# A lower bound that keeps the on-site repulsion, by freezing one spin at a time: 4 electrons in 4 orbitals of CrO₄²⁻ with its Cr–O5 bond stretched to 2.15 Å

CrO₄²⁻, tetrahedral at the metal, with its Cr–O5 bond stretched from 1.65 to 2.15 Å. We keep 4 electrons in 4 atom-centred combinations of RHF/def2-SVP orbitals, and freeze the other 54. They are 1 = d(Cr→O5), 2 = p(O5→Cr), 3 = p(O4), 4 = d(Cr). Only the Coulomb integrals (pp|qq) are kept, and the mean field of the others is included in h.

H = Σ h_pq E_pq + ½ Σ (pq|rs) (E_pq E_rs − δ_qr E_ps), where E_pq = a†_p↑ a_q↑ + a†_p↓ a_q↓. It is defined by these rounded integrals, in units of 10 millihartree, with h_pq = h_qp and (pq|rs) = (qp|rs) = (rs|pq). Any others are zero.
h11 = −132, h22 = −76, h33 = −123, h44 = −124, h12 = 12, h13 = 5, h14 = 1, h23 = 3, h24 = 1, h34 = −9
(11|11) = 76, (11|22) = 29, (11|33) = 30, (11|44) = 67, (22|22) = 66, (22|33) = 19, (22|44) = 27, (33|33) = 73, (33|44) = 31, (44|44) = 67

Proved bounds are rounded outwards, gaps and percentages come from the printed bounds, and a number after “at most” is rounded up. Means, estimates and other approximate numbers below are rounded one at a time, so a list of them can miss its exact total in the last digit, and one that shows as zero may just be small.

The aim is to bound the lowest energy E of 4 electrons from below, by an argument whose matrices have only one row for each orbital. Write n1 = E_11, T12 = E_12 + E_21 and so on, and |A|² = A†A.

## A trial state

For an upper bound use a Gutzwiller state ψ. Start from the determinant with these molecular orbitals, given as unnormalized combinations of orbitals 1 to 4:
two electrons in each of (−9, 10, 1, 0) and (−2, −8, 50, 11)
Expand it in occupations of the original orbitals, and multiply each term by g_p for every doubly occupied p, with g = (0.75, 0.3, 0.4, 0.8).
Summing exactly over its 36 determinants gives, for the occupations and the main hops,
⟨n1⟩ ≈ 1.17, ⟨n2⟩ ≈ 0.89, ⟨n3⟩ ≈ 1.57, ⟨n4⟩ ≈ 0.36, ⟨T12⟩ ≈ −1.51, ⟨T13⟩ ≈ −0.42, ⟨T34⟩ ≈ 1.42
The one-electron part of H has the mean −495.595 and the repulsion 215.465, both rounded up, so E ≤ −280.13.

## Dropping the fluctuations

Measure the charges from round values near their means, δn = n − (1.2, 0.9, 1.6, 0.3), and let W = ½ Σ (pp|qq) δn_p δn_q, summed over all p and q. Then
H − W = −340.475 + 15.4 n1 + 23.7 n2 + 19.7 n3 + 16.9 n4 + 12 T12 + 5 T13 + T14 + 3 T23 + T24 − 9 T34
Call the matrix of this one-electron operator F. Its eigenvalues, rounded down and checked exactly, are 5.64, 9.4, 26.15 and 34.49. The Coulomb matrix (pp|qq) is positive definite, so dropping W and filling the lowest levels gives Onsager's bound, E ≥ −340.475 + 2·5.64 + 2·9.4 = −310.395.

That is about 30.27 below the upper bound, and ⟨W⟩ in ψ accounts for 18.63 of it, because hopping keeps the charges fluctuating:
⟨δn1²⟩ ≈ 0.23, ⟨δn2²⟩ ≈ 0.20, ⟨δn3²⟩ ≈ 0.26, ⟨δn4²⟩ ≈ 0.25

## How much on-site repulsion can be kept

The next argument can handle on-site terms ½ u_p δn_p², so take as much of them out of W as leaves the rest a sum of squares. Then Σ u_p c_p² can't exceed Σ (pp|qq) c_p c_q for any charges c that add up to zero. The tightest limits from moving one charge between two orbitals, along with the tightest for each orbital, are
u1 + u4 ≤ 9, u2 + u4 ≤ 79, u3 + u4 ≤ 78
Each unit of u_p gains about ½ ⟨δn_p²⟩, and the estimates here use unrounded values. Equal values can go up to about 4.3, for an estimated gain of 2.0. By this estimate, it is better to spend where the fluctuation is largest for its coefficient in these limits. Within the limits from every possible c, we maximize a weighted sum of the √(u_p + ū), where ū is the limit for equal values. We try weighting by the fluctuations, and then by how fast each u_p raises the next argument's bound, and keep the u with the higher bound. Tuning numerically gives
u = (4, 48, 47, 2), with an estimated gain of 11.7.
With these values, the rest of W is smallest on a pattern of charges near c = (−1, 1, −1, 1), which gives the limit u1 + u2 + u3 + u4 ≤ 104.
The δn add up to zero, so eliminate δn4 from W′ = W − ½ Σ u_p δn_p² and complete the square in each of the others in turn. The weights are about 1.5, 15 and 1.3, all positive, so W′ ≥ 0, and dropping it leaves a Hubbard model.

## Freezing one spin at a time

Let z_p = n_p − 1 and s_pσ = 2 a†_pσ a_pσ − 1, which is ±1. Then ½ u_p z_p² = Δ_p (1 + s_p↑ s_p↓), with Δ = u/4. Following Langer and Mattis, give half of this interaction to each spin. The up electrons then move in a potential ±Δ_p that the down electrons set:
K↑ = Σ M_pq (a†_p↑ a_q↑ − ½ δ_pq), with M_pq = f_pq + δ_pq Δ_p s_p↓,
and likewise for K↓. Off the diagonal, f = F. On it, f_pp = F_pp − u_p z̄_p − μ − v_p, where z̄ = z − δn is roughly the mean of z, and μ is a chemical potential, which is tuned, and usually puts zero between the filled and empty eigenvalues of f, or near a half-filled one. The terms v_p z_p are held back to cancel ones that the squares will produce, so v is adjusted to match those, both before and after the squares are rounded. Take
Δ = (1, 12, 11.75, 0.5)
z̄ = (0.2, −0.1, 0.6, −0.7)
μ = 16
v = (−0.3, 3.4, −6.9, 0.3)
Then f has the diagonal (−1.1, 9.1, −17.6, 2). The constant gains tr F + Σ Δ + ½ Σ u z̄² + μ Σ z, and becomes −340.475 + 75.7 + 25.25 + 9.27 = −230.255. So
H ≥ K↑ + K↓ − 230.255 − 0.3 z1 + 3.4 z2 − 6.9 z3 + 0.3 z4

For two vectors χ and φ, let C = Σ χ_p a_p↑ and B = Σ (Mφ)_p a_p↑. The s_p↓ commute with every a_q↑, so B†B + BB† is just |Mφ|², and the terms with six fermion operators cancel between these two squares:
|wC + B|² + |wC† − B†|² = w² |χ|² + |Mφ|² + w ([C†, B] + [B†, C])
If the χ and φ run over dual bases, the commutators add up to 4K↑. Since s² = 1, |Mφ|² = φ·Qφ + 2 Σ Δ_p φ_p (fφ)_p s_p↓, where Q = f² + Δ². So, dividing by 4w and adding the two spins,
K↑ + K↓ ≥ −Σ (w |χ|² + φ·Qφ/w)/2 − Σ r_p z_p, with r_p = Δ_p Σ φ_p (fφ)_p/w,
where the unlabelled sums run over the basis, and each member has its own w > 0. Call the first sum the cost. The lower triangle of Q, rounded, is
1: 172
2: 112, 381
3: −67, 26, 563
4: −32, −4, 148, 87

## Choosing the basis

The simplest choice makes χ = φ each orbital in turn, with w = √Q_pp. The cost is then about 13.1 + 19.5 + 23.7 + 9.3 = 65.6, which would give about −295.9 if the terms in z still cancelled. That wastes the off-diagonal part of Q. Replacing the basis vector φ⁽ᵏ⁾ by φ⁽ᵏ⁾ − x φ⁽ʲ⁾, and χ⁽ʲ⁾ by χ⁽ʲ⁾ + x χ⁽ᵏ⁾, keeps the bases dual. To second order it is best at x = Q_jk/(w_j (w_j + w_k)), where it gains Q_jk²/(2 w_j w_k (w_j + w_k)). These are the pairs with a Q_jk that is not rounded to zero, or the twelve largest if there are more, worked out from the unrounded Q.

| j, k | x | estimated gain |
| --- | --- | --- |
| 1, 2 | 0.26 | 0.75 |
| 1, 3 | −0.14 | 0.19 |
| 1, 4 | −0.11 | 0.19 |
| 2, 3 | 0.03 | 0.02 |
| 2, 4 | −0.01 | 0.00 |
| 3, 4 | 0.19 | 1.50 |

No basis can bring the cost below the trace of √Q, which is about 62.8. That is reached when Σ w χχᵀ = √Q, so take the χ from completing squares in √Q, which to first order gives the x above. We choose the basis before the last adjustment of v, and so with a Q slightly different from the one shown. The dual vectors φ form a triangular matrix. Round it to one decimal, move entries below its diagonal by 0.1 where that lowers the cost, and drop those that gain almost nothing. The χ are then the exact duals of the φ, and are shown rounded. Each w is near √(φ·Qφ/|χ|²), and each cost (w |χ|² + φ·Qφ/w)/2 is rounded up.

| φ | χ | φ·Qφ | w | cost |
| --- | --- | --- | --- | --- |
| (1, 0, 0, 0) | (1, 0.3, −0.17, −0.13) | 172.21 | 12 | 14 |
| (−0.3, 1, 0, 0) | (0, 1, 0.1, 0.02) | 329 | 18 | 18.24 |
| (0.2, −0.1, 1, 0) | (0, 0, 1, 0.2) | 537.3 | 23 | 23.65 |
| (0.1, 0, −0.2, 1) | (0, 0, 0, 1) | 48.4 | 7 | 6.96 |

They give r ≈ (−0.268, 3.432, −6.962, 0.279). Since |z_p| ≤ 1, what is left of Σ (v_p − r_p) z_p is at least −0.15. Hence
E ≥ −230.255 − 14 − 18.24 − 23.65 − 6.96 − 0.15 = −293.255
which closes 57% of the gap between Onsager's bound and the upper bound.

## Where the slack is

The lower bound is at most 13.13 below the upper bound. Evaluating each nonnegative part in ψ shows where that slack lies.

| part | slack |
| --- | --- |
| W′, the repulsion that was dropped | 6.89 |
| the squares of the first row | 2.10 |
| the squares of the second row | 0.53 |
| the squares of the third row | 3.05 |
| the squares of the fourth row | 0.35 |
| rounding, and the leftover terms in z | 0.19 |
| rounding of the total and of the rows above | 0.02 |

## Result

So, rounding outwards, −293.26 ≤ E ≤ −280.13 is proved for this Hamiltonian. The window is 13.13 wide (about 131 millihartree). Diagonalizing in floating point gives E ≈ −280.72, which isn't part of the proof.